One electron on the bare nuclei of C₃H₈S (SMILES CCCS)

The 12 nuclei of C₃H₈S are fixed by this idealized Z-matrix, in bohr and degrees:
C1
C2 C1 2.9
C3 C2 2.9 C1 111
S4 C3 3.45 C2 111 C1 180
H5 C1 2.05 C2 111 C3 60
H6 C1 2.05 C2 110 C3 180
H7 C1 2.05 C2 111 C3 −60
H8 C2 2.05 C1 109 H5 −60
H9 C2 2.05 C1 109 H5 180
H10 C3 2.05 C2 111 C1 −60
H11 C3 2.05 C2 111 C1 60
H12 S4 2.55 C3 97 C2 −60
One nonrelativistic electron in ℝ³ has H = −½Δ − Σ Zᵢ/rᵢ in atomic units. We enclose the deepest levels of this ion, C₃H₈S⁴¹⁺.

Bounds are rounded outwards (lower ones down, upper ones up). Percentages come from the printed numbers.

Near a nucleus Z, the other 11 attract by Φ + U₁ + U₂ + …, where the multipole Uₗ has the angular mean square (Mₗrˡ)²/(2l+1), so M₁ is the field. Its 1s level should be near e = −Z²/2 − Φ. Distances are shown rounded, but all sums use them unrounded.
S4: Φ = 6/7.87 + 6/5.24 + 6/3.45 + 2×1/8.47 + 1/9.32 + 2×1/5.56 + 2×1/4.52 + 1/2.55 ≈ 5.183, so e ≈ −133.183. The fields, 0.50 from C3, 0.22 from C2, 0.15 from H12, 0.097 from C1 and 7 more, combine to M₁ = 0.976; M₂ = 0.184 and M₃ = 0.057.

Cutting space into disjoint balls and their exterior, with Neumann conditions, lowers every level. For a nucleus alone in a ball of radius d, the slopes of hydrogen's regular s and p solutions at Zd give floors, in units of Z²: S (d = 1) has its first two levels above −0.501×256 and −0.126×256; C (d = 0.7) has no level under −0.522×36; H (d = 0.6) has no level under −2.557. In S4's ball the others attract by at most Σ Z/(distance − 1) ≈ 6/6.87 + 6/4.24 + 6/2.45 + 2×1/7.47 + 1/8.32 + 2×1/4.56 + 2×1/3.52 + 1/1.55, which rounds up to 6.8. The exterior's potential is harmonic, so it is lowest on some ball's surface. For each ball, here are that attraction, the floors under its first two levels, and the floor under the potential on its surface.
ball | others | first | second | surface
C1 | 9.9 | −28.7 | – | −18.5
C2 | 12.2 | −31.0 | – | −20.8
C3 | 13.0 | −31.8 | – | −21.6
S4 | 6.8 | −135.1 | −39.1 | −22.8
H12 (the worst H) | 13.0 | −15.6 | – | −14.7
So at most one level lies under ρ = −39.1, set by S4's second level, and the ground energy is at least −135.1, against −882 for the united atom. The balls tried give no ρ a full hartree above the 1s levels of C, so those aren't enclosed.

With that count, Temple's lower bound lies about σ²/(−39.1 − e) under the energy of a trial function with variance σ². A plain 1s has σ² ≈ M₁²/Z² + 9M₂²/2Z⁴ + 45M₃²/Z⁶. The factor 1 + Σ Uₗ(1/(lZ²) + r/((l+1)Z)), over l ≤ L, cancels those multipoles and gains about 9M₁²/4Z⁴ + 15M₂²/2Z⁶ + 525M₃²/8Z⁸.
S4: σ² ≈ 0.976²/256 + 0.184²/14564 + 0.057²/372827 ≈ 0.0037, and with every remainder bounded it is at most 0.0038, costing 0.0038/94.1 = 4.0×10⁻⁵. Polarizing gains 3.3×10⁻⁵ + 1.5×10⁻⁸ + 5.0×10⁻¹¹, and leaves σ² ≤ 2.5×10⁻⁶, 1.7×10⁻⁸, 7.8×10⁻⁹ for L = 1, 2, 3.

Temple's and Ritz's bounds take 0.1 s of interval arithmetic. The table has the level's enclosure without polarization, its widths before rounding as L grows, and the best enclosure.
level | near | L=0 | widths at L=1, 2, 3 | best | width/Φ
1 | S4 | [−133.183312, −133.183271] | 3×10⁻⁸, 2×10⁻¹⁰, 8×10⁻¹¹ | [−133.183304332, −133.183304330] | 4×10⁻⁸%

To more digits S4's e is in [−133.1832717, −133.1832716], so level 1 lies between 3.26×10⁻⁵ and 3.28×10⁻⁵ below it. The balls' −135.1 was 1.4% too low.